He⁺ in a hard sphere with a cubic field

In atomic units and without spin, H = ½p² − 2/r + 10(x⁴ + y⁴ + z⁴ − 3x²y² − 3y²z² − 3z²x²) in the continuum ball r < 1, with ψ = 0 at its wall. Enclose E, the lowest level with L_z ≡ 0 mod 4, even parity in y and odd parity in z. Levels are counted within that sector.

Bounds are rounded outwards (lower ones and floors down, upper ones up). Gaps come from the printed numbers.

Split off U = 10(x⁴ + y⁴ + z⁴ − 3x²y² − 3y²z² − 3z²x²), which is at least −20/3 in the ball. The rest separates, and local energies bound its first levels:
level | orbital (m) | at least | with U = −20/3
1 | 2p (0) | 6.30 | −0.37
2 | 4f (0) | 21.36 | 14.69
3 | 3p (0) | 25.07 | 18.40
4 | 6h (0) | 40.98 | 34.31

Try f = r(1 − r)Y(1, 0), where Y(ℓ, m) are normalized spherical harmonics with Condon–Shortley signs, taken real and going as cos mφ.
  (x⁴ + y⁴ + z⁴ − 3x²y² − 3y²z² − 3z²x²)Y(1, 0) = r⁴[(4√21/63)Y(3, 0) + (√1155/231)Y(5, 4) + (5√33/99)Y(5, 0)], and ⟨r⁴⟩ = 7/33.
With ⟨½p²⟩ = 21/2 and ⟨1/r⟩ = 7/4, E ≤ 10.5 − 3.5 ≤ 7.00, and the variance is 36.47. Temple's bound E ≥ ⟨H⟩ − variance/(ρ − ⟨H⟩) needs a floor ρ under level 2 but above ⟨H⟩, and 14.69 is one.

To raise it, replace U by sU − (20/3)(1 − s), so that every level rises with s. A floor ρ for one level then stays valid at larger s. There, each negative root of (H − ρ)v = μ(H − ρ)²v in a basis gives a floor ρ + 1/μ for one of the levels below (Lehmann). With 100 polynomials, and each s chosen beforehand from their Ritz values:
s | floor used | new floors, from level 1 | seconds, given the matrices
1 | 34.31 for level 4 | 6.26, 21.70, 25.11 | 0.006
With ρ = 21.70 as the floor for level 2, the single function f gives E ≥ 7.000 − 36.47/14.7 ≥ 4.5. Four orthogonal functions, each normalized, do better:
function | row of H | row of H² | coefficient
r(1 − r)Y(1, 0) | 7.0000, 3.8730, 0.7731, 0.8047 | 85.4652, 240.2782, 32.9798, 53.7986 | 100
r(1 − r)(r − 5/8)Y(1, 0) | 3.8730, 28.2000, 0.7699, 0.9349 | 240.2782, 1348.8822, 62.8576, 103.6817 | −19
r³(1 − r)Y(3, 0) | 0.7731, 0.7699, 25.4093, 0.7064 | 32.9798, 62.8576, 1045.4244, 68.2168 | −1
r⁵(1 − r)Y(5, 0) | 0.8047, 0.9349, 0.7064, 50.7224 | 53.7986, 103.6817, 68.2168, 4322.2489 | −1
That mixture has ⟨H⟩ ≈ 65289.5669/10363 ≈ 6.30026, ⟨H²⟩ ≈ 423018.2345/10363 ≈ 40.82006 and variance 1.127, so 6.227 ≤ E ≤ 6.301.

Lehmann's lower bound is Temple's for the best mixture. Here it and Ritz's upper bound use polynomials in r, x, y and z that vanish at the wall, and Δ ≈ 15.4 is the distance to level 2.
degree | functions | Lehmann from 14.69 | Lehmann from 21.70 | Ritz | gap/Δ | seconds, given the matrices
2 | 1 | 2.2 | 4.5 | 7.1 | 0.17 | 0.004
3 | 2 | 6.14 | 6.224 | 6.315 | 0.0059 | 0.004
4 | 4 | 6.185 | 6.236 | 6.286 | 0.0032 | 0.004
5 | 6 | 6.220 | 6.249 | 6.282 | 0.0021 | 0.004
6 | 10 | 6.240 | 6.256 | 6.271 | 9.7e-4 | 0.004
8 | 20 | 6.26776 | 6.267928 | 6.268024 | 6.2e-6 | 0.004
10 | 35 | 6.267973 | 6.267990 | 6.268011 | 1.4e-6 | 0.005
12 | 56 | 6.26800883 | 6.268008895 | 6.268008971 | 4.9e-9 | 0.007

The best function has ⟨x⁴ + y⁴ + z⁴ − 3x²y² − 3y²z² − 3z²x²⟩ ≈ −0.00710 (f has 0), and its largest weights are 0.9982 on Y(1, 0), 0.0014 on Y(3, 0), 2.8e-4 on Y(5, 0), 9.4e-5 on Y(5, 4) and 5.6e-7 on Y(7, 0) (uncertified).

Scaling the applied field:
factor | steps in s | level 2's floor before | after | lower | upper
0.1 | 0 | 20.69 | 20.69 | 6.3037 | 6.3038
0.3 | 1 | 19.36 | 21.49 | 6.3007 | 6.3008
0.7 | 1 | 16.69 | 21.63 | 6.2862 | 6.2863
1 | 1 | 14.69 | 21.70 | 6.2680 | 6.2681
1.3 | 1 | 12.69 | 21.75 | 6.2436 | 6.2437